Four strictly correlated electrons in a row of two model atoms

On a continuous line, the density ρ is a sum of normalized peaks, with weights 0.9 for exp(−3|x|) and 3.1 for exp(−2|x − 4|). Pairs at distance d repel with w = 1/(d + 1). V is the least mean repulsion of any plan, a joint distribution of the four positions with density ρ.

Bounds on the repulsion are rounded outwards (lower ones down, upper ones up), but the terms of a sum to the nearest. Gaps come from the printed numbers.

Let N(x) be the mean number to the left of x. For falling, convex w, Seidl's plan is optimal (Colombo, De Pascale and Di Marino): draw t uniformly from (0, 1), and put the electrons where N(x) = t, t + 1, t + 2 and t + 3. It keeps the count in every interval as steady as whole numbers allow. Here the electrons' territories meet at x = 2.63, 3.83 and 4.22.

To bound its energy, cut t into K equal slices. Since w is convex, a pair's mean repulsion in a slice is at least w at its mean distance (Jensen), and at most the chord of w there, drawn across all distances that the positions' ranges allow (w at the least, if they are unbounded). For K = 5, with the chords from unrounded positions:
t | ranges of the positions | mean positions | repulsion ≥ | ≤
0 to 0.2 | −∞ to −0.27, 2.63 to 3.18, 3.83 to 3.91, 4.22 to 4.33 | −0.604, 2.954, 3.871, 4.273 | 0.2194 + 0.1826 + 0.1702 + 0.5216 + 0.4312 + 0.7133 ≥ 2.238 | 2.327
0.2 to 0.4 | −0.27 to −0.04, 3.18 to 3.43, 3.91 to 3.98, 4.33 to 4.47 | −0.142, 3.317, 3.949, 4.399 | 0.2243 + 0.1964 + 0.1805 + 0.6127 + 0.4803 + 0.6897 ≥ 2.383 | 2.400
0.4 to 0.6 | −0.04 to 0.13, 3.43 to 3.60, 3.98 to 4.05, 4.47 to 4.68 | 0.042, 3.523, 4.017, 4.569 | 0.2232 + 0.2010 + 0.1809 + 0.6693 + 0.4888 + 0.6443 ≥ 2.407 | 2.422
0.6 to 0.8 | 0.13 to 0.50, 3.60 to 3.73, 4.05 to 4.13, 4.68 to 5.02 | 0.284, 3.668, 4.088, 4.831 | 0.2281 + 0.2082 + 0.1803 + 0.7042 + 0.4623 + 0.5737 ≥ 2.356 | 2.377
0.8 to 1 | 0.50 to 2.63, 3.73 to 3.83, 4.13 to 4.22, 5.02 to ∞ | 1.485, 3.780, 4.172, 5.524 | 0.3035 + 0.2712 + 0.1985 + 0.7184 + 0.3644 + 0.4252 ≥ 2.281 | 2.671

Averaging over the slices, with the last upper bound standing for V in gap/V:
K | V ≥ | V ≤ | gap/V | time
1 | 2.29 | 4.34 | 87% | <0.01 s
2 | 2.31 | 2.74 | 18% | 0.01 s
5 | 2.3330 | 2.4394 | 4.5% | 0.02 s
20 | 2.3444 | 2.3571 | 0.54% | 0.07 s
100 | 2.34566 | 2.34705 | 0.059% | 0.3 s
500 | 2.345773 | 2.345961 | 0.0080% | 2 s

The dual certificate is the Kantorovich potential u, whose slope at x is the leftward force from the other electrons when one is at x. With u(−∞) = 0, uncertified and from unrounded positions:
x | ρ | N(x) | the others | u′ | u
−1 | 0.067 | 0.022 | 2.7, 3.8, 4.2 | 0.10 | 0.55
−0.5 | 0.30 | 0.101 | 3.0, 3.9, 4.3 | 0.11 | 0.60
0 | 1.4 | 0.451 | 3.5, 4.0, 4.5 | 0.12 | 0.66
0.5 | 0.30 | 0.801 | 3.7, 4.1, 5.0 | 0.14 | 0.72
1 | 0.075 | 0.881 | 3.8, 4.2, 5.3 | 0.16 | 0.80
1.5 | 0.036 | 0.905 | 3.8, 4.2, 5.4 | 0.21 | 0.89
2 | 0.060 | 0.927 | 3.8, 4.2, 5.5 | 0.28 | 1.01
2.5 | 0.16 | 0.977 | 3.8, 4.2, 6.1 | 0.37 | 1.17
3 | 0.42 | 1.110 | −0.5, 3.9, 4.3 | 0.43 | 1.36
3.5 | 1.1 | 1.470 | 0.0, 4.0, 4.5 | 0.63 | 1.62
4 | 3.1 | 2.450 | 0.0, 3.5, 4.5 | −0.04 | 1.85
4.5 | 1.1 | 3.430 | 0.0, 3.5, 4.0 | −0.71 | 1.58
5 | 0.42 | 3.790 | 0.5, 3.7, 4.1 | −0.51 | 1.28
5.5 | 0.15 | 3.923 | 1.9, 3.8, 4.2 | −0.37 | 1.06
6 | 0.057 | 3.972 | 2.5, 3.8, 4.2 | −0.28 | 0.90
6.5 | 0.021 | 3.990 | 2.6, 3.8, 4.2 | −0.21 | 0.78

Moving the peaks, with their shapes fixed (K = 200):
centres | V ≥ | V ≤
0, 2 | 2.72511 | 2.72587
0, 3 | 2.48743 | 2.48807
0, 6 | 2.18685 | 2.18742
0, 8 | 2.09975 | 2.10037